Bounds from concavity in the Hubbard model on a chain with four-rings and four sites per cell at n = 3/8

Spin-½ electrons move on an infinite one-dimensional lattice with sites A, B, C and D in each cell. Each cell's bonds, with the far end's cell offset in brackets, are of three types:
  α: A–D, B–C
  β: C–D
  γ: C–D(1), D–C(1)
Coordination numbers are 1 for A and B, and 4 for C and D.

  H = −Σ_bonds t T_ij + Σ_sites U d_i,

with T_ij = Σ_σ (c†_iσ c_jσ + h.c.), n_i = n_i↑ + n_i↓ and d_i = n_i↑ n_i↓. Here t = 1 and U = 4. There are n = 3/8 electrons per site, or 3/2 per cell, and e is the ground-state energy per site. What do energy bounds at other values of U prove about w = ⟨∂H/∂U⟩ per site, in any ground state at U = 4?

Bounds on e and w are rounded outwards (lower ones down, upper ones up). Gaps come from the printed numbers.

Here w = 0.5⟨d_i on A and B⟩ + 0.5⟨d_i on C and D⟩, averaged over equivalent terms. The ground state at U = 4 is a trial state at any other U, so e(U) ≤ e(4) + (U − 4)w. A lower bound at a larger U therefore limits w from below, and one at a smaller U from above.

Lower bounds come from Anderson's argument. In a symmetry-averaged state equivalent terms have equal means, so one cell of H − μ Σ n_i has the same mean as any cluster operator h with the same total coefficient for each type of term. That mean is at least the lowest level of h over all particle numbers. The equivalent sites are A ~ B and C ~ D. The coefficients are optimized on the sites A0 C0 D0 C1, and then on C0 D0 A1 B1 C1 D1 C2 D2, there with T_ij and S_i·S_j allowed on further pairs (S_i the spin at i), in 3 s a point. Sites are named by position, so B1 is site B of cell 1. Upper bounds are from matrix-product states of bond dimension up to 56. The gap between the two is given relative to the energy that the upper bound gains over uncorrelated sites, filled at random so as to minimize just the on-site terms. These have energy 0.

At U = 4, with sites numbered from 1 as listed, the coefficients on four sites, at μ = −1.9, round to
  h = −2 T_13 − T_23 − 2 T_34 + 8 d_1 + 0.37 d_2 + 5.34 d_3 + 2.29 d_4 + 3.8 n_1 + 0.58 n_2 + 2.15 n_3 + 1.07 n_4.
With 0, 1, 2, … electrons the lowest levels are about 0.00, −1.10, −1.405, −0.46, 0.80, 4.29, 9.15, 18.54, 31.20. The proved minimum gives e ≥ [−1.4046 − 1.9 × 1.5]/4 ≥ −1.064.

At U = 8, the coefficients on four sites, at μ = −1.72, round to
  h = −2 T_13 − T_23 − 2 T_34 + 16 d_1 + 1.24 d_2 + 10.22 d_3 + 4.54 d_4 + 3.44 n_1 + 0.74 n_2 + 1.72 n_3 + 0.98 n_4.
The levels are about 0.00, −1.332, −1.330, −0.02, 2.10, 6.03, 12.56, 25.80, 45.76. The proved minimum gives e ≥ [−1.3316 − 1.72 × 1.5]/4 ≥ −0.978.

The table's other lower bounds, including all those on 8 sites, come from separate certificates that are not shown. Unless stated otherwise, what follows uses the better lower bound in each row.
U | lower bound, 4 sites | lower bound, 8 sites | upper bound | gap
0 | −1.218 | −0.920 | – | –
1 | −1.170 | −0.882 | – | –
2 | −1.130 | −0.854 | −0.767 | 11%
3 | −1.095 | −0.831 | – | –
4 | −1.064 | −0.813 | −0.725 | 12%
6 | −1.015 | −0.787 | – | –
8 | −0.978 | −0.769 | −0.679 | 13%
12 | −0.930 | −0.746 | – | –
16 | −0.902 | −0.733 | – | –

The chords from U = 4 are:
  to 0: w ≤ (−0.725 + 0.920)/4 ≤ 0.049
  to 1: w ≤ (−0.725 + 0.882)/3 ≤ 0.053
  to 2: w ≤ (−0.725 + 0.854)/2 ≤ 0.065
  to 3: w ≤ (−0.725 + 0.831) ≤ 0.106
  to 6: w ≥ (−0.787 + 0.725)/2 ≥ −0.031
  to 8: w ≥ (−0.769 + 0.725)/4 ≥ −0.011
  to 12: w ≥ (−0.746 + 0.725)/8 ≥ −0.003
  to 16: w ≥ (−0.733 + 0.725)/12 ≥ −0.001
So −0.001 ≤ w ≤ 0.049, from U = 16 and 0. The trial state has 0.016 (uncertified). With four sites the range is −0.015 to 0.124. The short chord to 6 is not the best, and over so small a step the gap 0.088 amounts to 0.044 in w. The lower limit adds nothing to the obvious w ≥ 0.

At U = 2 the best chords go to 16 and 0: w ≥ (−0.733 + 0.767)/14 ≥ 0.002 and w ≤ (−0.767 + 0.920)/2 ≤ 0.077, against 0.027 in the trial state.
At U = 8 the best chords go to 16 and 1: w ≥ (−0.733 + 0.679)/8 ≥ −0.007 and w ≤ (−0.679 + 0.882)/7 ≤ 0.029, against 0.007 in the trial state.
These two ranges overlap, so they do not prove that w changes at all. Concavity also fills in the table: e(5) is at least the average of −0.813 and −0.787, so at least −0.800, and at most −0.725 + 1 × (0.049) ≤ −0.676.